Electrons at fillings 1/6, 1/3 and 3/7 of graphene's N = 3 Landau level, with Yukawa repulsion

Spin-polarized electrons on the infinite plane are confined to graphene's N = 3 Landau level, with ν particles per flux quantum. Lengths are in magnetic lengths ℓ, and energies in e²/ℓ. The pair potential is v(r) = exp(−0.8r)/r, with transform v̂(k) = 2π/√(k² + 0.64). The level's form factor is F = 1 − (5/4)x + (1/4)x² − (1/96)x³, with x = k². We bound ε, the least interaction energy per particle less the uniform mean field, in this projected model.

Bounds are rounded outwards: lower ones and their terms down, and upper ones (the trial states' energies) up. Gaps and percentages come from the printed numbers.

The guiding centres Rⱼ have a structure factor s = ⟨|Σⱼ exp(ik·Rⱼ)|²⟩/N ≥ 0, averaged over angles and without the mean density's peak. Write x = k² and [f] = ∫s f exp(−x/2) dx. A particle has on average aₘ = 2ν − 2(−1)ᵐ + [Lₘ] ≥ 0 partners of relative angular momentum m, with Laguerre's Lₘ(x). The statistics make aₘ = 0 for even m. With U = (1 − (5/4)x + (1/4)x² − (1/96)x³)² v̂/(4π), ε = ε₀ + [U]/2, where ε₀ = −½∫U exp(−x/2) dx = −0.14737, rounded down. Since s ≥ 0, any W ≤ U has [W] ≤ [U]. A certificate is a W whose moment the constraints bound from below. Interval arithmetic proves each inequality for all x > 0.

Those are the pair constraints. For three-fermion operators O, ⟨O†O + OO†⟩ ≥ 0 gives matrix conditions on the same unknowns. T2 is for a pair with odd m and a hole with angular momentum j about it, up to some m + j. Its diagonal is aₘ/4 + [ψ] ≥ 1, where ψ = 2(i!/(i + l)!) xˡ Lᵢ⁽ˡ⁾(x)² exp(−x/2), i = min(m, j) and l = |m − j|. T1 is for three particles, up to some total angular momentum, and starts with 3a₁ + a₃ ≥ 16 − 16/(3ν).

ν = 1/6.
W = 0.068L₀ + 0.0265L₂ + 0.0183L₃ + 0.0365L₄ + 0.0347L₅ + 0.0187L₆ + 0.0041L₇ = 0.2068 − 0.5683x + 1.014x²/2 − 1.0288x³/6 + 0.634x⁴/24 − 0.233x⁵/120 + 0.0474x⁶/720 − 0.0041x⁷/5040 ≤ U

x | 0.5 | 1.1 | 2 | 4.3 | 7 | 10 | 15
U | 0.0891 | 0.0028 | 0.1047 | 0.0759 | 0.1555 | 1.457 | 1.414
W | 0.0296 | 0.0026 | 0.0911 | 0.0757 | 0.1267 | 1.456 | 0.8380

So [W] = 0.1852 − 0.4136ν + 0.0183a₃ + 0.0347a₅ + 0.0041a₇, and ε ≥ −0.14737 + 0.05813 = −0.08924.

ν = 1/3. Use T2 for m = 3 and j = 2, with ψ = (2/3)x(3 − 3x + (1/2)x²)² exp(−x/2). The optimum with pair constraints alone violates it, with a₃/4 + [ψ] = 0.846.
W = 0.05035L₀ + 0.01779L₂ + 0.0167025L₃ + 0.02919L₄ + 0.02434L₅ + 0.01202L₆ + 0.00121L₇ + 0.02265ψ = 0.1516025 − 0.4047375x + 0.6921475x²/2 − 0.6596125x³/6 + 0.37354x⁴/24 − 0.12187x⁵/120 + 0.02049x⁶/720 − 0.00121x⁷/5040 + 0.02265ψ ≤ U

x | 0.5 | 1 | 2 | 5 | 8.6 | 15
U | 0.0891 | 0.00004 | 0.1047 | 0.0192 | 0.7354 | 1.414
W | 0.0385 | −0.0001 | 0.0764 | 0.0192 | 0.7352 | 1.403

So [W] = 0.156845 − 0.303205ν + 0.01104a₃ + 0.02434a₅ + 0.00121a₇ + 0.02265(a₃/4 + [ψ] − 1), and ε ≥ −0.14737 + 0.02788 = −0.11949.

ν = 3/7. Use T2 for m = 1 and j = 1, with ψ = 2(1 − x)² exp(−x/2). The optimum with pair constraints alone violates it, with a₁/4 + [ψ] = 0.808.
W = 0.03496L₀ + 0.009055L₁ + 0.01502L₂ + 0.02117L₄ + 0.0237L₅ + 0.01284L₆ + 0.00155L₇ + 0.03622ψ = 0.118295 − 0.330165x + 0.60419x²/2 − 0.63273x³/6 + 0.38652x⁴/24 − 0.13329x⁵/120 + 0.02369x⁶/720 − 0.00155x⁷/5040 + 0.03622ψ ≤ U

x | 0.5 | 1 | 2 | 4 | 5.4 | 7 | 12.7
U | 0.0891 | 0.00004 | 0.1047 | 0.1032 | 0.0020 | 0.1555 | 2.313
W | 0.0306 | −0.0002 | 0.0736 | 0.0855 | 0.0020 | 0.1349 | 2.312

So [W] = 0.13559 − 0.23659ν + 0.0237a₅ + 0.00155a₇ + 0.03622(a₁/4 + [ψ] − 1), and ε ≥ −0.14737 + 0.01709 = −0.13028.

Upper bounds come from Hartree–Fock states. Uniform occupation gives νε₀, and each density wave adds its direct energy less its exchange. Laughlin's 1/p state has aₘ = 0 for m < p, so its energy is at most the largest that the constraints then allow. Each crystal starts as named and is iterated towards self-consistency, which changes its pattern where marked. Two crystals that converged poorly are left out.

State | ν = 1/6 | ν = 1/3 | ν = 3/7
uniform occupation | −0.0245 | −0.0491 | −0.0631
stripes | −0.0629 (period 6.3) | −0.0917 (period 6.5) | −0.1027 (period 6.7)
triangular Wigner crystal | −0.0718 | – | −0.0745
triangular crystal of 2-particle bubbles | −0.0652 | −0.0896 | −0.0871
triangular crystal of 4-particle bubbles | −0.0705 (relaxed to another pattern) | −0.0849 | −0.1003
Laughlin fluid | 0.0359 (1/5 with quasiholes) | −0.0241 (1/3) | –
triangular crystal of 3-particle bubbles | – | −0.0969 | −0.1015
triangular crystal of 5-particle bubbles | – | −0.0677 | −0.0932
domains of Laughlin's 1/3 and 2/3 | – | – | −0.0184

Optimized lower bounds follow, first from the pair constraints up to a given m, and last with one group of them left out.

Constraints | ν = 1/6 | ν = 1/3 | ν = 3/7 | Time
s ≥ 0 alone | −0.1474 | −0.1474 | −0.1474 | –
m ≤ 1 | −0.1474 | −0.1474 | −0.1474 | 0.1 s
m ≤ 3 | −0.1474 | −0.1474 | −0.1474 | 0.08 s
m ≤ 5 | −0.1268 | −0.1381 | −0.1427 | 0.07 s
m ≤ 7 | −0.0889 | −0.1211 | −0.1326 | 0.07 s
m ≤ 11 | −0.0864 | −0.1210 | −0.1312 | 0.1 s
m ≤ 15 | −0.0863 | −0.1209 | −0.1311 | 0.2 s
m ≤ 19 | −0.0861 | −0.1209 | −0.1311 | 0.2 s
pairs and T1 to 15 | −0.0861 | −0.1209 | −0.1222 | 0.2 s
pairs and T2 to 4 | −0.0861 | −0.1184 | −0.1294 | 0.1 s
pairs and T2 to 10 | −0.0858 | −0.1128 | −0.1215 | 0.4 s
pairs and T1 to 15 and T2 to 16 | −0.0853 | −0.1124 | −0.1182 | 1.3 s
m ≤ 19 without the statistics' zeros | −0.0862 | −0.1209 | −0.1322 | –
m ≤ 19 without aₘ ≥ 0 | −0.1457 | −0.1460 | −0.1462 | –

With gaps relative to the best trial state's gain over uniform occupation:
At ν = 1/6, −0.0853 ≤ ε ≤ −0.0718 (29%); T1 and T2 close 5.6% of the gap that pairs leave.
At ν = 1/3, −0.1124 ≤ ε ≤ −0.0969 (32%); T1 and T2 close 35% of the gap that pairs leave.
At ν = 3/7, −0.1182 ≤ ε ≤ −0.1027 (39%); T1 and T2 close 45% of the gap that pairs leave.

The first amplitudes at the relaxations' optima are uncertified, and 0 means under 0.0005.

m | 1 | 3 | 5 | 7
pseudopotential Vₘ | 0.0666 | 0.0631 | 0.0645 | 0.0226
ν = 1/6: aₘ with pair constraints | 0.06 | 0 | 0 | 0
with T1 and T2 | 0.01 | 0 | 0 | 0
in the best trial state | 0.004 | 0.05 | 0.28 | 0.81
ν = 1/3: aₘ with pair constraints | 1.61 | 0 | 0 | 0
with T1 and T2 | 1.37 | 0.33 | 0 | 1.70
in the best trial state | 1.51 | 0.60 | 0.45 | 0.94
ν = 3/7: aₘ with pair constraints | 2.07 | 0.42 | 0 | 2.46
with T1 and T2 | 1.70 | 0.99 | 0.37 | 2.45
in the best trial state | 1.80 | 1.01 | 1.09 | 1.45